A particle in a wavy disc with the harmonics 1, 3 and 5

A hard wall follows (1.5ρ cos t, ρ sin t), with ρ = 1 + 0.15 cos t + 0.1 cos 3t + 0.05 cos 5t. Bound the lowest eigenvalue λ of the continuum −∇² inside.

Bounds, including those on the sums u and v, are rounded outwards (lower ones down, upper ones up). Percentages come from the printed bounds.

The area is 1.52625π, so Faber–Krahn gives λ ≥ 3.789. In polar coordinates, these two sums solve −∇²ψ = k²ψ exactly, for k = 2.02 and 2.13:

u = J₀(2.02r) + 0.2 J₁(2.02r) cos θ + 0.59 J₂(2.02r) cos 2θ + 0.34 J₃(2.02r) cos 3θ + 0.09 J₄(2.02r) cos 4θ + 2.9 J₅(2.02r) cos 5θ
v = J₀(2.13r) + 0.26 J₁(2.13r) cos θ + 0.39 J₂(2.13r) cos 2θ + 0.39 J₃(2.13r) cos 3θ − 0.43 J₄(2.13r) cos 4θ + 1.6 J₅(2.13r) cos 5θ

Along the part of the wall that symmetry doesn't repeat, with each term rounded to four decimals and left out if that gives zero:

t | r, θ | u on the wall | v on the wall
0° | 1.950, 0.0° | −0.4005 − 0.0085 + 0.2235 + 0.1453 + 0.0245 + 0.3628 = 0.3471 | −0.3826 − 0.0318 + 0.1262 + 0.1693 − 0.1305 + 0.2406 = −0.0088
15° | 1.808, 10.1° | −0.3962 + 0.0145 + 0.2416 + 0.1186 + 0.0156 + 0.1743 = 0.1684 | −0.4027 − 0.0020 + 0.1458 + 0.1419 − 0.0846 + 0.1171 = −0.0845
30° | 1.512, 21.1° | −0.2782 + 0.0594 + 0.2130 + 0.0489 + 0.0013 − 0.0354 = 0.0090 | −0.3257 + 0.0613 + 0.1396 + 0.0610 − 0.0071 − 0.0243 = −0.0952
45° | 1.275, 33.7° | −0.0850 + 0.0795 + 0.1035 − 0.0151 − 0.0052 − 0.0632 = 0.0145 | −0.1491 + 0.0945 + 0.0706 − 0.0192 + 0.0293 − 0.0440 = −0.0179
60° | 1.146, 49.1° | 0.0479 + 0.0703 − 0.0351 − 0.0522 − 0.0049 − 0.0165 = 0.0095 | −0.0182 + 0.0870 − 0.0244 − 0.0675 + 0.0281 − 0.0116 = −0.0066
75° | 1.058, 68.1° | 0.1454 + 0.0421 − 0.1629 − 0.0470 + 0.0002 + 0.0262 = 0.0040 | 0.0807 + 0.0531 − 0.1141 − 0.0610 − 0.0009 + 0.0184 = −0.0238
90° | 1.000, 90.0° | 0.2124 − 0.2108 + 0.0032 = 0.0048 | 0.1496 − 0.1486 − 0.0183 = −0.0173
105° | 1.024, 111.9° | 0.1846 − 0.0426 − 0.1567 + 0.0434 + 0.0001 − 0.0225 = 0.0063 | 0.1210 − 0.0542 − 0.1102 + 0.0565 − 0.0008 − 0.0159 = −0.0036
120° | 1.146, 130.9° | 0.0479 − 0.0703 − 0.0351 + 0.0522 − 0.0049 + 0.0165 = 0.0063 | −0.0182 − 0.0870 − 0.0244 + 0.0675 + 0.0281 + 0.0116 = −0.0224
135° | 1.275, 146.3° | −0.0850 − 0.0795 + 0.1035 + 0.0151 − 0.0052 + 0.0632 = 0.0121 | −0.1491 − 0.0945 + 0.0706 + 0.0192 + 0.0293 + 0.0440 = −0.0805
150° | 1.271, 158.9° | −0.0817 − 0.0895 + 0.1992 − 0.0352 + 0.0007 + 0.0168 = 0.0103 | −0.1460 − 0.1066 + 0.1361 − 0.0450 − 0.0042 + 0.0117 = −0.1540
165° | 1.135, 169.9° | 0.0590 − 0.1065 + 0.2285 − 0.0525 + 0.0038 − 0.0243 = 0.1080 | −0.0071 − 0.1321 + 0.1588 − 0.0678 − 0.0216 − 0.0171 = −0.0869
180° | 1.050, 180.0° | 0.1547 − 0.1132 + 0.2236 − 0.0506 + 0.0038 − 0.0268 = 0.1915 | 0.0902 − 0.1431 + 0.1568 − 0.0658 − 0.0217 − 0.0189 = −0.0025

A fine grid with a bound on the second derivative proves u ≥ 0.0038 and v ≤ −0.0023 on the whole wall. As v(0) = 1, a nodal domain of v lies inside, so λ ≤ 2.13² = 4.5369. If u were negative somewhere inside, that nodal domain would have the level 2.02², and so by Faber–Krahn an area of at least 1.417π. For r ≤ 0.35, |Jₘ(x)| ≤ (x/2)ᵐ/m! gives u ≥ J₀(0.707) − 0.111 > 0. The remaining area 1.40375π is too small. So u is positive, and by Barta λ ≥ 2.02² = 4.0804. Linear programs for the coefficients, which must leave a margin for the gaps in the grid, give:

highest order | lower | upper | gap/upper | time
0 | 1.52 | 5.83 | 74% | 0.2 s
1 | 2.15 | 5.79 | 63% | 0.3 s
2 | 3.55 | 4.96 | 28% | 0.4 s
4 | 3.90 | 4.62 | 16% | 0.6 s
7 | 4.16 | 4.39 | 5.2% | 0.9 s
11 | 4.22 | 4.34 | 2.8% | 1.1 s
17 | 4.236 | 4.330 | 2.2% | 1.6 s

The best lower bound, 4.236, beats Faber–Krahn by 12%.